How much do the electrons of Bi¹²⁺ repel?

The bismuth ion Bi¹²⁺ has 71 electrons and a fixed nucleus, with H = Σᵢ(−½∇ᵢ² − 83/rᵢ) + W (continuum, nonrelativistic, atomic units), where W sums 1/rᵢⱼ over 2485 pairs. Bound ⟨W⟩ and ⟨Σ1/rᵢ⟩ in an exact ground state, of energy E.

Bounds are rounded outwards (lower ones down, upper ones up). The gap and percentages come from the printed numbers.

The Hartree–Fock determinant [Xe] 4f¹⁴ 5d³ ⁴F gives E ≤ −20052. So for any number t, a lower bound L on H + tW gives, in the ground state, t⟨W⟩ ≥ L − E ≥ L + 20052. Smearing the 71 electrons to Gaussians of width s lowers their repulsion, and their difference from a screening charge (charges q shaped like exp(−r²/a²)) has a positive Coulomb energy. Dropping that square gives Onsager's inequality W ≥ Σᵢu(rᵢ) − D, with u(r) = maxₛ[Σq erf(r/√(a² + s²))/r − 1/(√(2π)s)] and D = ΣΣqq′/√(π(a² + a′²)). That leaves independent electrons, whose lowest levels we add up. At t = 0, (q, a) = (3.6, 0.025), (13.8, 0.09), (30.8, 0.27), (22.5, 0.64) gives D ≤ 7325.50 (the unrounded sum of self-energies near 207, 844, 1402, 316 and cross terms near 600, 461, 143, 1685, 542, 1126). At a few radii, with one term for each Gaussian and the smeared electron's self-energy last, adding the terms as rounded:

r | best s | u(r) | screened charge 83 − ru
0.01 | 0.013 | 138 + 171 + 129 + 40 − 31 = 447 | 78.5
0.03 | 0.018 | 100 + 164 + 128 + 40 − 22 = 410 | 70.7
0.1 | 0.037 | 35.9 + 117.8 + 122.0 + 39.3 − 10.8 = 304.2 | 52.6
0.3 | 0.087 | 12.0 + 46.0 + 88.8 + 36.7 − 4.6 = 178.9 | 29.3
1 | 0.32 | 3.60 + 13.80 + 30.78 + 21.42 − 1.25 = 68.35 | 14.7
3 | 1.3 | 1.20 + 4.59 + 10.25 + 7.47 − 0.31 = 23.20 | 13.4

Lower bounds on the filled levels of −½∇² − 83/r + u are 1s² −3013.17, 2s² −520.96, 2p⁶ −503.92, 3s² −133.01, 3p⁶ −124.52, 3d¹⁰ −108.29, 4s² −37.23, 4p⁶ −33.38, 4d¹⁰ −26.16, 4f¹⁴ −16.26, 5s² −13.00, 5p⁶ −11.55, 5d³ −9.01, so E ≥ −13074.13 − 7325.50 ≥ −20400. That gap, 348 or 1.7% of the upper bound's size, gets divided by t, so t can't be small, while a large t distorts the atom.

The ground state's kinetic energy is |E| (virial theorem), so rescaling it gives the sharper 2|E| − t⟨W⟩ ≤ 2√(|E||L|). As |E| − √(|E||L|) grows with |E| here, 20052 may stand for |E|. The table shows both versions.

t | L | ⟨W⟩, plain | ⟨W⟩, rescaled
−1 | −29072 | ≤ 9020 | ≤ 8185
−0.95 | −28558 | ≤ 8954 | ≤ 8165
−0.7 | −26108 | ≤ 8652 | ≤ 8082
−0.5 | −24299 | ≤ 8494 | ≤ 8087
−0.3 | −22630 | ≤ 8594 | ≤ 8334
−0.2 | −21848 | ≤ 8980 | ≤ 8788
−0.1 | −21105 | ≤ 10530 | ≤ 10396
0.07 | −19932 | ≥ 1714 | ≥ 1716
0.15 | −19422 | ≥ 4200 | ≥ 4233
0.2 | −19121 | ≥ 4655 | ≥ 4710
0.3 | −18569 | ≥ 4943 | ≥ 5038
0.5 | −17668 | ≥ 4768 | ≥ 4918
0.7 | −16916 | ≥ 4480 | ≥ 4670

At t = −0.7, with u and D multiplied by 0.3, (q, a) = (2.7, 0.021), (11.1, 0.069), (34.8, 0.19), (22.3, 0.39) gives 0.3D ≤ 2993.95 (the unrounded sum of self-energies near 41.5, 214, 763, 153 and cross terms near 141, 166, 52.2, 647, 212, 606) and, per electron, the lower bounds 1s² −3289.50, 2s² −737.20, 2p⁶ −731.12, 3s² −291.08, 3p⁶ −287.58, 3d¹⁰ −280.98, 4s² −149.81, 4p⁶ −147.82, 4d¹⁰ −144.08, 4f¹⁴ −138.96, 5s² −90.87, 5p⁶ −89.76, 5d³ −87.70, so H + tW ≥ −23113.74 − 2993.95 ≥ −26108. Hence ⟨W⟩ ≤ 2(20052 − √(20052 × 26108))/(−0.7) ≤ 8082.

At t = 0.3, with u and D multiplied by 1.3, (q, a) = (4.4, 0.028), (16.5, 0.11), (28, 0.35), (16.1, 1.1) gives 1.3D ≤ 7246.07 (the unrounded sum of self-energies near 359, 1284, 1162, 122 and cross terms near 938, 515, 94.4, 1847, 352, 573) and, per electron, the lower bounds 1s² −2943.87, 2s² −473.51, 2p⁶ −452.68, 3s² −104.35, 3p⁶ −94.61, 3d¹⁰ −76.12, 4s² −19.85, 4p⁶ −15.96, 4d¹⁰ −8.91, 5s² −1.87, 5p⁶ −0.80, 4f¹⁴ −0.10, 3 at the edge of the continuum −0.01, so H + tW ≥ −11322.93 − 7246.07 ≥ −18569. Hence ⟨W⟩ ≥ 2(20052 − √(20052 × 18569))/0.3 ≥ 5038.

So 5038 ≤ ⟨W⟩ ≤ 8082, around the determinant's 7045. The width is 43% of that value and 8.7 times the energy gap, and rescaling removed 14% of the plain interval. The virial theorem also gives 83⟨Σ1/rᵢ⟩ = ⟨W⟩ + 2|E|, so ⟨Σ1/rᵢ⟩ is between (5038 + 40104)/83 ≥ 543 and (8082 + 40800)/83 ≤ 589. The determinant has 2 × 82.5 + 2 × 19.5 + 6 × 19.5 + 2 × 7.6 + 6 × 7.5 + 10 × 7.5 + 2 × 3.4 + 6 × 3.3 + 10 × 3.1 + 14 × 2.8 + 2 × 1.5 + 6 × 1.4 + 3 × 1.3 ≈ 568, subshell by subshell. The ratio of repulsion to nuclear attraction, ⟨W⟩/(⟨W⟩ + 2|E|), lies between 0.109 and 0.168.